Error bounds on the π population of C7 in the isoalloxazine radical anion

The isoalloxazine radical anion, C₁₀H₆N₄O₂⁻, has the SMILES O=c1nc2[nH]c3ccccc3nc-2c(=O)[nH]1 when neutral, whose order numbers its heavy atoms. It is held planar, with these (y, z) in Å: O1 (−1.49, 4.71), C2 (−0.88, 3.63), N3 (−1.49, 2.40), C4 (−0.70, 1.33), N5 (−1.35, 0.11), C6 (−0.68, −1.11), C7 (−1.35, −2.33), C8 (−0.63, −3.53), C9 (0.77, −3.50), C10 (1.44, −2.29), C11 (0.76, −1.05), N12 (1.45, 0.12), C13 (0.73, 1.28), C14 (1.42, 2.57), O15 (2.63, 2.76), N16 (0.53, 3.65). Hydrogens lie on the outer bisectors, with N–H = 1.01 Å and C–H = 1.09 Å. Ĥ is the Coulomb Hamiltonian of 19 π electrons (92 more are frozen) in 11 orbitals: π₁² π₂² π₃² π₄² π₅² π₆² π₇² π₈² π₉² π₁₀¹ of Hartree–Fock (ROHF) in 6-31G, and the lowest of the 6 virtual π combinations closest to the STO-3G space. Its rounded integrals define a finite-basis problem, not the continuum one. Energies are in mEh, with totals counted from E(ROHF) = −749.443 Eh. The spin-averaged Fock levels are π₁ −506, π₂ −461, π₃ −405 (23% on O15), π₄ −382, π₅ −325, π₆ −281 (22% on N3), π₇ −263 (41% on N16), π₈ −220 (29% on C7), π₉ −180 (26% on N3), π₁₀ 47 (56% on N12) and π₁₁ 310 (22% on C4). Percentages are uncertified weights of orbitals on atoms and, below, of vectors in excitations i → a of the ROHF determinant (only the largest are listed).

ψ is the lowest of 440 ²A″ states (in Cs), and A is the π population of C7, the number of electrons in its atomic orbital. Operators are projected on these states. Atomic orbitals are the valence STO-3G functions, projected on all valence π orbitals, inactive ones included, and Löwdin-orthogonalized. Enclose ⟨A⟩ in ψ from the means E, a and standard deviations σ, Δ of Ĥ, A in trial states φ: Ritz vectors in the Hartree–Fock determinant's Krylov spaces. A sharp floor under the second level may be used. Bounds are rounded outwards. Widths are taken from the printed bounds; other table entries, intermediate steps and diagnostics use unrounded values.

As an exception, ratios quoted in the text come from the printed numbers. Bounds on sin θ are rounded up, and the worst-case cos θ down.

The one-electron matrix of A has the rounded eigenvalues 0 (×10), 0.572. Filling the unrounded ones from either end with 10 up spins and 9 down spins gives A₋ = 0 ≤ A ≤ A₊ = 1.15. Shell by shell, ROHF gives 2×0.0131 (π₁) + 2×0.0529 (π₂) + 2×0.0075 (π₃) + 2×0.0819 (π₄) + 2×0.0791 (π₅) + 2×0.0048 (π₆) + 2×0.0003 (π₇) + 2×0.2871 (π₈) + 2×0.0168 (π₉) + 0.0056 (π₁₀) ≈ 1.093. The determinant's Δ² = 2×0.0805² (π₈ → π₁₁) + 2×0.0430² (π₄ → π₁₁) + 2×0.0423² (π₅ → π₁₁) + 2×0.0346² (π₂ → π₁₁) + 0.0402² (π₈ → π₁₀) + 2×0.0195² (π₉ → π₁₁) + … ≈ 0.167², and its σ² = 91.1² is 13% π₆² → π₁₁², 11% π₉² → π₁₁² and 7.2% π₈² → π₁₁². The second ²A″ level (77% π₁₀ → π₁₁), rounded down, is β = 165. A verified Cholesky factorization of Ĥ − β plus a rank-one term proves that only ψ lies below it (this step needs the whole matrix, and is not timed below).

Write ψ = φ cos θ + χ sin θ, with χ ⊥ φ. Any admixture of levels above β adds to the spread of φ's energy, so (Temple, Eckart) tan θ ≤ σ/(β − E), which for Krylov 2 is 28.48/(165 + 8.1): at worst, sin θ = 0.1624 and cos θ = 0.9867. If B ⪰ 0 has mean b in φ, Cauchy–Schwarz gives ⟨B⟩ ≥ ⟨ψ|B|φ⟩²/b ≥ (b cos θ − Δ sin θ)²/b for a positive bracket (Weinhold). Here a = 1.092 and Δ = 0.1658. For B = A the bracket is 1.092×0.9867 − 0.1658×0.1624 = 1.051, so ⟨A⟩ ≥ 1.051²/1.092 ≈ 1.01. For B = 1.15 − A the bracket is 0.058×0.9867 − 0.1658×0.1624 = 0.030, so ⟨A⟩ ≤ 1.15 − 0.030²/0.058 ≈ 1.14.

The same steps for each trial state, with the milliseconds taken to find it, give:
φ | dimension | ms | E | σ | a | Δ | sin θ ≤ | lower | upper
ROHF | 1 | <0.1 | 0.0 | 91.1 | 1.093 | 0.167 | 0.484 | 0.70 | A₊
Krylov 2 | 2 | 0.3 | −8.1 | 28.5 | 1.092 | 0.166 | 0.163 | 1.01 | 1.14
Krylov 4 | 4 | 0.5 | −9.1 | 5.18 | 1.092 | 0.166 | 0.0298 | 1.080 | 1.102
Krylov 6 | 6 | 0.7 | −9.1 | 2.44 | 1.0917 | 0.166 | 0.0141 | 1.0868 | 1.0963
Krylov 8 | 8 | 0.8 | −9.1 | 0.792 | 1.0915 | 0.167 | 0.00455 | 1.0900 | 1.0931
Krylov 12 | 12 | 1 | −9.1 | 0.0917 | 1.09148 | 0.167 | 0.000527 | 1.09130 | 1.09166

The ROHF value, 1.092694, is first excluded by Krylov 12, and that proves that correlation in this space lowers ⟨A⟩ by 0.00103 to 0.00140. The width at Krylov 12 is 30% of 0.00121, the distance from ROHF's 1.09269 to the uncertified true 1.09148.

Diagonalization (uncertified) gives E₀ = −9.15 and ⟨A⟩ = 1.091478, and locates the slack. For some of the trial states, the table compares the bound on sin θ that an exact E₀ would allow with the true value, and then shows what the error χ is made of and how much it changes ⟨A⟩:
φ | E − E₀ | Eckart's √((E − E₀)/(β − E₀)) | true sin θ | χ | unsigned cosine of χ and (A − a)φ | linear term, sin 2θ ⟨χ, Aφ⟩ | ⟨A⟩ − a
Krylov 2 | 1.0 | 0.077 | 0.043 | 55% doubles | 0.033 | −0.00046 | −0.00051
Krylov 4 | 0.057 | 0.019 | 0.015 | 93% singles | 0.065 | −0.00032 | −0.00033
Krylov 6 | 0.0095 | 0.0074 | 0.0058 | 86% singles | 0.12 | −0.00022 | −0.00023
Krylov 8 | 0.0011 | 0.0026 | 0.0020 | 90% singles | 0.10 | −7.0×10⁻⁵ | −7.0×10⁻⁵
Krylov 12 | 1.4×10⁻⁵ | 0.00028 | 0.00020 | 86% singles | 0.016 | −1.0×10⁻⁶ | −1.1×10⁻⁶

At Krylov 4, the bound on sin θ is 2.0 times the truth: it allows for an error only 174 above E₀, while the root-mean-square excitation is 351.

With Krylov 12's sin θ ≤ 0.000527, the same quantity at some other places is bounded too:
place | range | ROHF | a | Δ | lower | upper
O1 | [0, 1.63] | 1.5552 | 1.55431 | 0.239 | 1.55405 | 1.55456
C2 | [0, 0.936] | 0.8028 | 0.80410 | 0.227 | 0.80386 | 0.80435
N3 | [0, 1.53] | 1.4425 | 1.44102 | 0.236 | 1.44077 | 1.44127
C4 | [0, 1.32] | 0.8321 | 0.83770 | 0.432 | 0.83724 | 0.83816
N5 | [0, 1.77] | 1.7218 | 1.71766 | 0.207 | 1.71743 | 1.71788
C6 | [0, 1.37] | 0.9775 | 0.98127 | 0.416 | 0.98082 | 0.98171
C8 | [0, 1.2] | 1.0212 | 1.02295 | 0.284 | 1.02264 | 1.02325

This proves the order C2 < C4 < C6 < C8 < C7 < N3 < O1 < N5.